Completing the square for HeH₇⁸⁺ as a centred pentagonal bipyramid

Nucleus 1 (charge 2) is at (0,0,0); nuclei 2–6 (charge 1) are at height z = 0, 1.5 from the z axis, at azimuths 0°, 72°, …, 288°; nucleus 7 (charge 1) is at (0,0,0.9); nucleus 8 (charge 1) is at (0,0,−0.9). They are held fixed. An electron in ℝ³, at distances r₁, …, r₈ from them, has H = −½Δ − 2/r₁ − 1/r₂ − … − 1/r₈ in atomic units. We bound its ground energy E from below by an inequality that holds point by point.

Bounds are rounded outwards (lower ones down, upper ones up). Gaps, and the percentages of them closed, come from the printed numbers.

For any real vector field F, ‖∇ψ + Fψ‖² ≥ 0 shows that E is at least the infimum of W = V + ½div F − ½|F|², V being H's potential. With unit vectors uᵢ pointing away from the nuclei, div uᵢ = 2/rᵢ. So F = 2u₁ + u₂ + u₃ + u₄ + u₅ + u₆ + u₇ + u₈ cancels V exactly, but reaches |F| = 9 far away and proves only E ≥ −40.5.

The point group D₅h makes the sites within {2–6} and {7,8} equivalent. The distances are
site | to 1 | to 2 | to 3 | to 4 | to 5 | to 6 | to 7 | to 8
1 | 0 | 1.5 | 1.5 | 1.5 | 1.5 | 1.5 | 0.9 | 0.9
2 | 1.5 | 0 | 1.76 | 2.85 | 2.85 | 1.76 | 1.75 | 1.75
7 | 0.9 | 1.75 | 1.75 | 1.75 | 1.75 | 1.75 | 0 | 1.8

Keep those cusps but let F = Σ fᵢuᵢ weaken with tᵢ = rᵢ/(rᵢ + 1.5). Then V + ½div F = Σ [(fᵢ − Zᵢ)/rᵢ + ½uᵢ·∇fᵢ], Zᵢ being the charges. Tuning the coefficients, and then searching among round ones nearby, gives
f₁ = 2 − t₁ + 0.5t₁² − 0.5t₁(t₂+t₃+t₄+t₅+t₆) + 3.5t₁(t₇+t₈),
f₂ = 1 − 2.5t₂ − 2.5t₂² − 2.5t₂t₁ + 0.5t₂(t₃+t₆) + 1.5t₂(t₄+t₅),
f₇ = 1 − 1.5t₇ − 0.5t₇² + 3t₇t₁ + 2.5t₇t₈,
and the others by symmetry. Far away every t is 1, so Σ fᵢ = 6 + 5×(−2.5) + 2×4.5 = 2.5 and W = −3.125. At some nearer points, in floating point, with W from the two rounded columns before it:
point | all tᵢ | all fᵢ | V + ½div F | ½F² | W
midway 1–7 | 0.23 0.51 0.51 0.51 0.51 0.51 0.23 0.47 | 2.07 −0.18 −0.18 −0.18 −0.18 −0.18 1.06 0.78 | −5.959 | 1.170 | −7.129
midway 1–2 | 0.33 0.33 0.49 0.59 0.59 0.49 0.44 0.44 | 2.33 0.36 −0.22 −0.78 −0.78 −0.22 1.17 1.17 | −5.199 | 1.881 | −7.080
midway 2–7 | 0.37 0.37 0.50 0.59 0.59 0.50 0.37 0.51 | 2.36 0.24 −0.29 −0.81 −0.81 −0.29 1.25 1.14 | −4.969 | 2.470 | −7.439
midway 2–3 | 0.45 0.37 0.37 0.59 0.64 0.59 0.50 0.50 | 2.65 0.18 0.18 −0.87 −1.27 −0.87 1.42 1.42 | −4.599 | 2.729 | −7.328
midway 2–4 | 0.24 0.49 0.41 0.49 0.56 0.56 0.40 0.40 | 2.16 −0.10 0.20 −0.10 −0.46 −0.46 1.01 1.01 | −5.398 | 2.129 | −7.527
At a nucleus W stays finite, but can depend on the direction of approach: −7.35 at 1, −6.39 ± 1.20 at 2 and −6.72 ± 0.59 at 7. The lowest value that a search finds is −7.652, at the distances 1.6, 0.12, 1.8, 3.0, 3.0, 1.8, 1.9, 1.9 from the nuclei. Points prove nothing between them, so interval arithmetic covers space, up to symmetry, with about 30000 boxes, and proves W ≥ −7.66 in all of them and beyond. Hence E ≥ −7.66.

W is concave in the coefficients, so tuning them is a convex problem. The proved floors below come from unrounded coefficients, tuned with a penalty on their size and a margin far away to spare boxes; the last column is the optimum without those, on sample points and uncertified. If ten million boxes give no proof, the penalty is raised, and the table counts only the last try. Gaps are measured from the top of −7.4431 ≤ E ≤ −7.4375, which 20 Sturmian shells give in 2.5 s.
terms in fᵢ | coefficients | E ≥ | gap/(−E) | boxes | time | optimum
tᵢ | 3 | −9.11 | 22% | 2000 | 0.3 s | −9.02
up to tᵢ² | 6 | −8.38 | 13% | 100000 | 0.4 s | −8.34
up to tᵢ⁴ | 12 | −7.83 | 5.3% | 100000 | 0.7 s | −7.74
up to tᵢ², tᵢtⱼ | 15 | −7.57 | 1.8% | 900000 | 6.7 s | −7.47
up to tᵢ³, tᵢtⱼ | 18 | −7.54 | 1.4% | 4000000 | 26 s | −7.46
up to tᵢ⁴, tᵢtⱼ, tᵢ²tⱼ, tᵢtⱼ² | 39 | −7.523 | 1.1% | 300000 | 3.8 s | −7.443

From the optimum −8.34, two more powers of tᵢ close 66% of the gap, and the products tᵢtⱼ instead close 96%. Leaving out one product and its symmetric partners lowers the optimum −7.47 to −7.54 for t₁t₂ (1.5 apart), −7.52 for t₁t₇ (0.9 apart), −7.49 for t₂t₃ (1.76 apart), −7.48 for t₂t₄ (2.85 apart), −7.48 for t₂t₇ (1.75 apart) and −7.48 for t₇t₈ (1.8 apart).